Freezing one spin at a time: a lower bound for an acyclic C₁₃H₁₅ cation in the Hubbard model

The neutral parent is C₁₃H₁₅, with the SMILES [CH2]C(=C)C(=C)C(C=C([CH2])[CH2])=CC=C. Its 13 carbons, numbered in that order, have one π orbital each, and the 12 bonds are 1–2–3, 4–5, 6–7–8–9, 11–12–13, 2–4, 4–6, 6–11 and 8–10. The Hamiltonian is H = −t Σ hᵢⱼ + U Σ nᵢ↑nᵢ↓, where hᵢⱼ = Σσ (c†ᵢσ cⱼσ + h.c.) hops along a bond. Here t = 1 and U = 4, so energies are in units of t.

We bound E₀, the lowest energy of this finite lattice model with 12 π electrons, from below using only 13×13 matrices.

Bounds are rounded outwards (lower ones down, upper ones up), unless marked “about”. Gaps and percentages come from the printed numbers.

The Hückel levels are ±2.233, ±1.779, ±1.547, ±1.060, ±0.574 and 0 (three times), so 12 free electrons leave an open shell, with two in the three orbitals at 0. Minimizing the one-body part and the interaction separately gives about −14.39. From above, the best determinant found, which breaks spin symmetry with |n↑ − n↓| up to 0.88, gives −6.397 and a matrix-product state of bond dimension 200 gives E₀ ≤ −7.784, a correlation energy of 1.387.

Every multiplet has a state with six electrons of each spin. Write H = H↑ + H↓, where H↑ has the up spins' one-body terms and half of the interaction. The down electrons don't move in H↑ (a Falicov–Kimball model), so its minimum is found by freezing them on six atoms, raising those by 2, and filling the lowest six levels. H↓ has the same minimum. There are 1,716 patterns, in 918 symmetry classes, and all were bounded in interval arithmetic in 0.08 s. These are the lowest eight and the highest two. A bond is cut if just one of its ends holds a frozen electron.

frozen on | equivalent patterns | bonds cut | moving electrons there | energy ≥
{4, 7, 9, 10, 11, 13} | 1 | 10 | 0.81 | −4.5688
{5, 7, 9, 10, 11, 13} | 1 | 8 | 0.78 | −4.5478
{1, 3, 4, 7, 11, 13} | 1 | 10 | 0.80 | −4.5378
{1, 3, 4, 7, 9, 10} | 1 | 9 | 0.76 | −4.5282
{2, 7, 9, 10, 11, 13} | 1 | 10 | 0.83 | −4.5188
{1, 3, 4, 9, 10, 12} | 1 | 9 | 0.81 | −4.4904
{1, 3, 7, 9, 10, 12} | 1 | 8 | 0.76 | −4.4832
{2, 5, 7, 9, 10, 13} | 1 | 9 | 0.79 | −4.4694
{2, 4, 5, 6, 8, 12} | 1 | 9 | not unique | −3.2904
{2, 4, 6, 8, 11, 12} | 1 | 8 | not unique | −3.2596

With {4, 7, 9, 10, 11, 13} frozen, the filled levels are −1.677, −1.248, −0.890, −0.580, −0.174 and 0, and the next is 1.186. Before rounding, the filled levels add up to the table's first energy, so E₀ ≥ 2×(−4.5688) = −9.1376. That closes 80% of the distance from −14.39 to the upper bound and leaves 98% of the correlation energy.

Nothing yet makes the frozen and the moving electrons share one density, as the two spins do at Sᶻ = 0 in any multiplet. Adding Σ wᵢ(nᵢ↑ − nᵢ↓) to H↑ and subtracting it from H↓ leaves H unchanged, and keeps the halves mirror images. A moving electron now pays wᵢ and a frozen one −wᵢ. The table gives mean densities per spin and atom for the pattern above, each rounded on its own, and tuned values of w, with w₁ = 0.

equivalent atoms | frozen | moving | trial state | w
1, 3 | 0 | 0.74 | 0.50 | 0
2 | 0 | 0.52 | 0.50 | 0.19
4 | 1 | 0.21 | 0.48 | 0.16
5 | 0 | 0.86 | 0.48 | 0.03
6 | 0 | 0.78 | 0.42 | 0.16
7 | 1 | 0.15 | 0.40 | 0.05
8 | 0 | 0.76 | 0.46 | 0.19
9, 10 | 1 | 0.09 | 0.48 | −0.01
11 | 1 | 0.16 | 0.41 | 0.08
12 | 0 | 0.80 | 0.46 | 0.15
13 | 1 | 0.11 | 0.46 | 0.03

lowest patterns now | bonds cut | filled levels' sum ≥ | Σw over the pattern | energy ≥
{1, 3, 4, 8, 9, 12} | 9 | −3.8361 | 0.49 | −4.3261
{1, 3, 6, 8, 12, 13} | 9 | −3.7944 | 0.53 | −4.3244
{1, 2, 5, 6, 9, 12} | 9 | −3.8043 | 0.52 | −4.3243
{1, 3, 6, 8, 9, 12} | 9 | −3.8341 | 0.49 | −4.3241
{1, 3, 4, 6, 9, 12} | 9 | −3.8637 | 0.46 | −4.3237
{1, 2, 5, 6, 12, 13} | 7 | −3.7637 | 0.56 | −4.3237

So E₀ ≥ 2×(−4.3261) = −8.6522, and the gap shrinks by 36%, to 63% of the correlation energy. For other U and electron numbers N the same steps give:

U | N | a lowest pattern at w = 0 | bonds cut | E₀ ≥ | with tuned w | E₀ ≤ (determinant)
−4 | 12 | {1, 3, 5, 6, 8, 12} | 11 | −31.679 | −31.493 | −29.256
0.5 | 12 | {4, 7, 9, 10, 11, 13} | 10 | −13.440 | −13.308 | −13.115
2 | 12 | {4, 7, 9, 10, 11, 13} | 10 | −11.171 | −10.779 | −9.545
8 | 12 | {5, 7, 9, 10, 11, 13} | 8 | −7.038 | −6.554 | −3.990
16 | 12 | {5, 7, 9, 10, 11, 13} | 8 | −5.522 | −5.096 | −2.852
4 | 10 | {1, 3, 9, 10, 13} | 5 | −11.314 | −9.945 | −7.782
4 | 14 | {1, 2, 3, 5, 6, 8, 12} | 10 | −5.138 | −4.653 | −2.397